13 repelling beads joined by 21 springs

Classical beads a to m move in three dimensions. Each of the springs ab, ag, bc, bl, bm, cd, cj, ck, de, di, ef, ek, em, fg, gh, hi, ij, il, jk, jm, kl has the energy r²/2, and each of the 78 pairs of beads adds 1/r, r being their distance. Springs can cross. Enclose the lowest energy E₀.

Bounds are rounded outwards (lower ones down, upper ones up), the best c down, and energies in other dimensions up. Unless stated otherwise, gaps come from the printed bounds.

For any w > 0, 1/r ≥ m(w) − wr²/2 with m = (3/2)w^(1/3), and equality at w = 1/r³. Giving each pair a weight w leaves Σ m(w) plus a quadratic form in the positions, with the matrix Ω = L − L(w), where L is the springs' graph Laplacian and L(w) that of the weights. So Ω ⪰ 0 proves E₀ ≥ Σ m(w).

Equal weights. The degrees are 2, 4, 4, 3, 4, 2, 3, 2, 4, 4, 4, 3, 3, and det(λ − L) = λ(λ⁴ − 14λ³ + 67λ² − 124λ + 65)(λ⁴ − 14λ³ + 67λ² − 130λ + 86)². Its lowest nonzero root, 0.8482, must cover the eigenvalue 13w of L(w), so w = 0.06524 (rounded down) and E₀ ≥ 47.10.

Paths. There are 21, 36, 21 pairs at graph distances D = 1, 2, 3. Try w = c/D³. By Cauchy–Schwarz a pair's r² is at most D times the sum of r² along a shortest path, so it loads each spring there by c/D², shared equally among such paths. The loads, divided by c, are
ab ef hi: 1 + 4/4 + 7/9 = 2.7778
bc ek ij: 1 + 4/4 + 3/9 = 2.3333
bl bm de di em il: 1 + 4/4 + 2/9 = 2.2222
ag fg gh: 1 + 3/4 + 4/9 = 2.1944
cd jm kl: 1 + 3/4 + 2/9 = 1.9722
cj ck jk: 1 + 2/4 + 1/9 = 1.6111
Loads up to 1 keep Ω ⪰ 0, so c ≈ 0.3600. The unrounded c gives m ≈ 1.0671, 0.5335, 0.3557 and E₀ ≥ 49.08. Testing Ω directly allows c = 0.5036, for 54.89.

Free weights. E is convex in the Gram matrix of the beads, so its minimum in 12 dimensions is easy to find, and its unrounded distances give the best w, here rounded down.
pairs | D | r | w | m | r in 3D
ab ef hi | 1 | 1.581 | 0.253 | 0.9487 | 1.59
ag fg gh | 1 | 1.390 | 0.372 | 1.0788 | 1.35
bc ek ij | 1 | 1.503 | 0.294 | 0.9974 | 1.88
bl bm de di em il | 1 | 1.371 | 0.387 | 1.0931 | 1.18–1.41
cd jm kl | 1 | 1.316 | 0.438 | 1.1392 | 1.24
cj ck jk | 1 | 1.116 | 0.72 | 1.3444 | 0.92
ac fk hj | 2 | 2.878 | 0.0419 | 0.5210 | 3.24
af ah fh | 2 | 2.199 | 0.094 | 0.6820 | 2.11
al am df dh fm hl | 2 | 2.439 | 0.0689 | 0.6149 | 2.37–2.51
bd el im | 2 | 2.219 | 0.0914 | 0.6757 | 2.39
be bi ei | 2 | 1.968 | 0.131 | 0.7618 | 1.77
bg eg gi | 2 | 2.424 | 0.0702 | 0.6188 | 2.38
bj bk ce ci ej ik | 2 | 1.762 | 0.182 | 0.8501 | 1.34–1.80
cl cm dj dk jl km | 2 | 1.572 | 0.257 | 0.9537 | 1.49–1.97
dl dm lm | 2 | 2.062 | 0.113 | 0.7252 | 2.28
ad fl hm | 3 | 3.045 | 0.0354 | 0.4925 | 3.28
ae ai bf bh eh fi | 3 | 2.612 | 0.056 | 0.5739 | 2.50
aj ak cf ch fj hk | 3 | 3.048 | 0.0353 | 0.4921 | 2.90–3.19
cg gj gk | 3 | 3.263 | 0.0287 | 0.4593 | 3.44
dg gl gm | 3 | 2.835 | 0.0438 | 0.5287 | 2.97
Ω has the diagonal 0.789, 1.779, 0.809, 0.74, 1.779, 0.789, 1.456, 0.789, 1.779, 0.809, 0.809, 0.74, 0.74, and exact elimination finds only the positive pivots 0.789, 1.07, 0.393, 0.121, 0.907, 0.203, 0.160, 0.07, 0.02, 0.01, 0.01, 0.004. So E₀ ≥ 60.38. Weights of 14 digits (<0.01 s) give 60.42, and with the best of 150 descents in 3D,
60.42 ≤ E₀ ≤ 61.50.

Relative to the upper bound, the gap is 23% with equal weights, 20% with paths, 11% with the best c and 1.8% with free weights. The relaxed optimum spans 5 dimensions (numerically), with Σx² = 15.5, 5.78, 5.78, 1.32, 1.32 along its principal axes. The trial has Σx² = 17.3, 6.82, 6.82. Of the gap, from unrounded values, 19.4% is the quadratic form Ω, and the tangents lose 80.6%, led by the rows of bj (16.5%), cl (15.7%) and bc (15.4%). The best energies found in 1D (84.02) and in 2D (65.12) obey the same bound.